Free energy of a mixed-spin Heisenberg cluster of six sites

Quantum spins a, d of size 2 and b, c, e, f of size 1 have H = ΣJ S·S′ = a·b + a·e + a·f + c·d + d·e + d·f + 2 b·c. With ħ and Boltzmann's constant 1, bound F = −T ln Z at T = 4.

Bounds are rounded outwards (lower ones down, upper ones up), and the gaps between them come from the printed numbers.

There are 5² × 3⁴ = 2025 states. With X = S(S + 1) = 6 and 2, the means mₙ of Hⁿ over them are m₁ = 0, m₂ = ΣJ²XX′/3 = (6×2×6 + 4×2²)/3 = 88/3 and, with no triangles, m₃ = −ΣJ³XX′/6 = −(6×2×6 + 8×2²)/6 = −52/3. Exact integer traces give the next ones as 2416, −8452/3, 903184/3, −501340.

Adding angular momenta, a·(b + e + f) ≥ −8, 2 b·c ≥ −4 and d·(c + e + f) ≥ −8, so H ≥ −20. Parallel spins give the ceiling 14.

Z/2025 is the mean over the spectrum of φ(x) = exp(−(1/4)x), whose derivatives alternate in sign. A Gauss, Radau or Lobatto rule replaces the spectrum by a few weighted nodes with the same first K moments. It fixes none, one or both of those two ends as nodes, and the others are the roots of an orthogonal polynomial. By Hermite's remainder it overestimates Z if it has a node at −20, and otherwise underestimates it.
K = 2: Radau gives (11/161) φ(−20) + (150/161) φ(22/15) ≈ 10.140 + 0.646, so F ≥ −39.967.
   Radau gives (147/169) φ(−44/21) + (22/169) φ(14) ≈ 1.4686 + 0.0039, so F ≤ −32.001.
K = 3: Lobatto gives 0.0310893 φ(−20) + 0.88451 φ(−119/188) + 0.08440 φ(14) ≈ 4.6141 + 1.0362 + 0.0025, so F ≥ −37.382.
   Gauss, from the roots of 66x² + 39x − 1936, gives 0.47276 φ(−5.7195) + 0.5272 φ(5.129) ≈ 1.9753 + 0.1463, so F ≤ −33.461.
K = 4: Radau, from the roots of 5921x² − 13886x − 148185, gives 0.010207 φ(−20) + 0.58797 φ(−3.9657) + 0.40182 φ(6.3109) ≈ 1.5149 + 1.5846 + 0.0830, so F ≥ −35.084.
   Radau, from the roots of 5773x² + 27750x − 118346, gives 0.30559 φ(−7.5295) + 0.65803 φ(2.7226) + 0.03638 φ(14) ≈ 2.0074 + 0.3332 + 0.0011, so F ≤ −33.856.
K = 5: Lobatto, from the roots of 817927x² + 1804318x − 18113995, gives 0.004692 φ(−20) + 0.40355 φ(−5.9365) + 0.56430 φ(3.7305) + 0.02746 φ(14) ≈ 0.6964 + 1.7801 + 0.2221 + 0.0008, so F ≥ −34.426.
   Gauss, from the roots of x³ + 0.57027x² − 82.027x + 0.60528, gives 0.17336 φ(−9.3501) + 0.6424 φ(0.007379) + 0.1842 φ(8.772) ≈ 1.795 + 0.641 + 0.021, so F ≤ −34.049.
K = 6: Radau, from the roots of x³ − 3.2655x² − 73.031x + 96.603, gives 0.0021316 φ(−20) + 0.25578 φ(−7.7562) + 0.61475 φ(1.278) + 0.12734 φ(9.743) ≈ 0.3164 + 1.7782 + 0.4466 + 0.0111, so F ≥ −34.202.
   Radau, from the roots of x³ + 7.2823x² − 49.763x − 136.99, gives 0.10167 φ(−10.730) + 0.5255 φ(−2.243) + 0.3551 φ(5.691) + 0.01776 φ(14) ≈ 1.4866 + 0.9207 + 0.0856 + 0.0005, so F ≤ −34.107.

Twenty traces took 3 s. Gaps are relative to −T ln 2025 − F, which is 3.68 at the last row's midpoint, and K = 11 is skipped.
K | F ≥ | F ≤ | gap
6 | −34.202 | −34.107 | 2.6%
7 | −34.146 | −34.124 | 0.60%
8 | −34.1334 | −34.1289 | 0.12%
9 | −34.13057 | −34.12980 | 0.021%
10 | −34.13015 | −34.13000 | 0.0041%
12 | −34.1300379 | −34.1300349 | 8.2×10⁻⁵%
For the lower bound at K = 6, the bond-by-bond floor −22 gives −34.225, and the floor −15.64 from a certified diagonalization gives −34.161.

The susceptibility has χT = tr M²e^(−H/T)/Z, with M = ΣSᶻ. The same rules bound that trace, on the spectrum weighted by M², and it is divided by the opposite bound on Z. The mean of M² over all states is ΣX/3 = 20/3, that of M²H is (2/9)ΣJXX′ = 160/9, and higher powers of H give 728/3, 13616/9, 609064/27, 15538448/81. With K = 12:
T | F ≥ | F ≤ | χT ≥ | χT ≤
16 | −122.740 | −122.739 | 5.644 | 5.645
8 | −62.768 | −62.767 | 4.788 | 4.789
4 | −34.131 | −34.130 | 3.499 | 3.500
2 | −21.898 | −21.894 | 2.113 | 2.122
1 | −18.00 | −17.59 | 0.81 | 2.44